Bounds on the charge gap of an acyclic C₁₀H₁₂ non-Kekulé diradical in the Pariser–Parr–Pople model

The molecule is C₁₀H₁₂, with the SMILES [CH2]C(=C)C=CC([CH2])=CC=C. Its 10 carbons, numbered in that order, have one π orbital each, and the nine bonds are 1–2–3, 4–5–6–7, 8–9–10, 2–4 and 6–8. The Hamiltonian is H = −t Σ hᵢⱼ + U Σ nᵢ↑nᵢ↓ + Σ Vᵢⱼ(nᵢ − 1)(nⱼ − 1), where hᵢⱼ = Σσ (c†ᵢσ cⱼσ + h.c.) hops along a bond. Here t = 2.4 eV and U = 8 eV. The geometry is idealized as flat, with bonds of 1.4 Å and 120° angles; 1–2–4–5, 2–4–5–6, 4–5–6–8, 5–6–8–9 and 6–8–9–10 are trans. The last sum has each pair of atoms once. At r Å apart, Vᵢⱼ is the screened form U/(2√(1 + 0.6117r²)) rounded to 0.01 eV, which at the shortest distances gives 2.70 eV at 1.40 Å, 1.87 eV at 2.42 Å and 1.66 eV at 2.80 Å.

E(N) is the lowest energy of this finite lattice model with N π electrons and any spin. We bound Δ = E(11) + E(9) − 2E(10), the model's ionization energy less its electron affinity.

Bounds are rounded outwards (lower ones down, upper ones up). Differences and percentages come from the printed numbers.

The Hückel levels are ±4.9269, ±4.1569, ±2.9007, ±1.3679 and 0 (twice) eV, so 10 free electrons leave an open shell, with two in the two orbitals at 0 eV. The interaction alone is least for occupations such as 1111111110, 1111111111 and 2111111111, with 9, 10 and 11 electrons. The graph is bipartite, so particle–hole symmetry gives E(11) = E(9) + 8 eV.

energy | N = 9 | N = 10 | N = 11 | second difference
free electrons | −26.7048 | −26.7048 | −26.7048 | 0.0000
least interaction energy | 0 | 0 | 8 | 8
best determinant found (upper bounds) | −17.013 | −15.300 | −9.013 | 4.574
Lanczos vector (upper bounds) | −18.617 | −16.775 | −10.617 | 4.316

The Lanczos vectors have spins 1/2, 0 and 1/2. To prove Δ > 0, lower bounds on E(9) and E(11) must add up to more than 2×(−16.775) = −33.550 eV. For each N we minimize ⟨H⟩ over moments for which ⟨A†B⟩ is a positive semidefinite matrix and ⟨A†(Σnᵢ − N)⟩ = 0, and verify the dual solution in interval arithmetic. For N = 9 and 11 every multiplet has a member with total Sᶻ = ½, so that is fixed too. Rung 0 draws A and B from 1, cᵢσ, nᵢ, nᵢ↑nᵢ↓, cᵢ↑cᵢ↓ and the spins Sᵢ, and each later rung adds a family, all together with adjoints, spin-rotated images and i ↔ j.

rung | added | most moments | seconds | E(9) ≥ | E(10) ≥ | E(11) ≥ | Δ ≥ | Δ ≤
0 | – | 615 | 1 | −27.154 | −26.706 | −19.154 | −12.758 | 24.178
1 | nᵢ↓cᵢ↑ on the 10 atoms | 885 | 1.6 | −21.335 | −19.073 | −13.335 | −1.120 | 8.912
2 | c†ᵢσ cⱼσ′ and cᵢσ cⱼσ′ on the 9 bonds | 2153 | 17 | −20.131 | −17.957 | −12.131 | 1.288 | 6.680
3 | Sᶻᵢcⱼ↑ + S⁻ᵢcⱼ↓ on the 9 bonds | 2937 | 32 | −19.604 | −17.304 | −11.604 | 2.342 | 5.374
4 | nᵢcⱼ↑ on the 9 bonds | 4177 | 63 | −19.500 | −17.235 | −11.500 | 2.550 | 5.236

Rung 2 is the first to prove Δ > 0. By the last, 10 electrons are favoured over both 9 and 11 for every chemical potential between −16.775 + 19.500 = 2.725 and −11.500 + 16.775 = 5.275 eV. The last brackets on the three energies are 0.883, 0.460 and 0.883 eV wide, which makes that on Δ 2.686 eV wide, or 62% of the trial states' |Δ|.

Rung 3 gives these bounds when it is told less about the sector.

rung 3 with | E(9) ≥ | E(10) ≥ | E(11) ≥ | Δ ≥ | Δ ≤
no condition on Sᶻ | −19.683 | −17.304 | −11.683 | 2.184 | 5.374
only ⟨Σnᵢ⟩ = N | −19.683 | −17.304 | −11.683 | 2.184 | 5.374

These are some of the last rung's uncertified moments, with the trial states' in brackets.

moment | N = 9 | N = 10 | N = 11
⟨n₁⟩ | 0.881 (0.974) | 1.000 (1.000) | 1.119 (1.026)
⟨n₂⟩ | 0.925 (0.997) | 1.000 (1.000) | 1.075 (1.003)
⟨n₃⟩ | 0.889 (0.980) | 1.000 (1.000) | 1.111 (1.020)
⟨n₄⟩ | 0.931 (0.930) | 1.000 (1.000) | 1.069 (1.070)
⟨n₅⟩ | 0.940 (1.010) | 1.000 (1.000) | 1.060 (0.990)
⟨n₆⟩ | 0.924 (0.908) | 1.000 (1.000) | 1.076 (1.092)
⟨n₇⟩ | 0.877 (0.783) | 1.000 (1.000) | 1.123 (1.217)
Σ⟨nᵢ↑nᵢ↓⟩ | 0.990 (1.132) | 1.304 (1.365) | 1.990 (2.132)

For the plain Hubbard model on the same graph, in units of t, rung 2 gives:

model | E(9) | E(10) | E(11) | Δ ≥ | trial Δ | Δ ≤
Hubbard, U = 1t | [−9.569, −9.371] | [−9.302, −9.048] | [−8.569, −8.371] | −0.042 | 0.354 | 0.862
Hubbard, U = 2t | [−8.461, −7.994] | [−7.844, −7.378] | [−6.461, −5.994] | −0.166 | 0.768 | 1.700
Hubbard, U = 4t | [−7.003, −6.140] | [−5.783, −5.078] | [−3.003, −2.140] | 0.150 | 1.876 | 3.286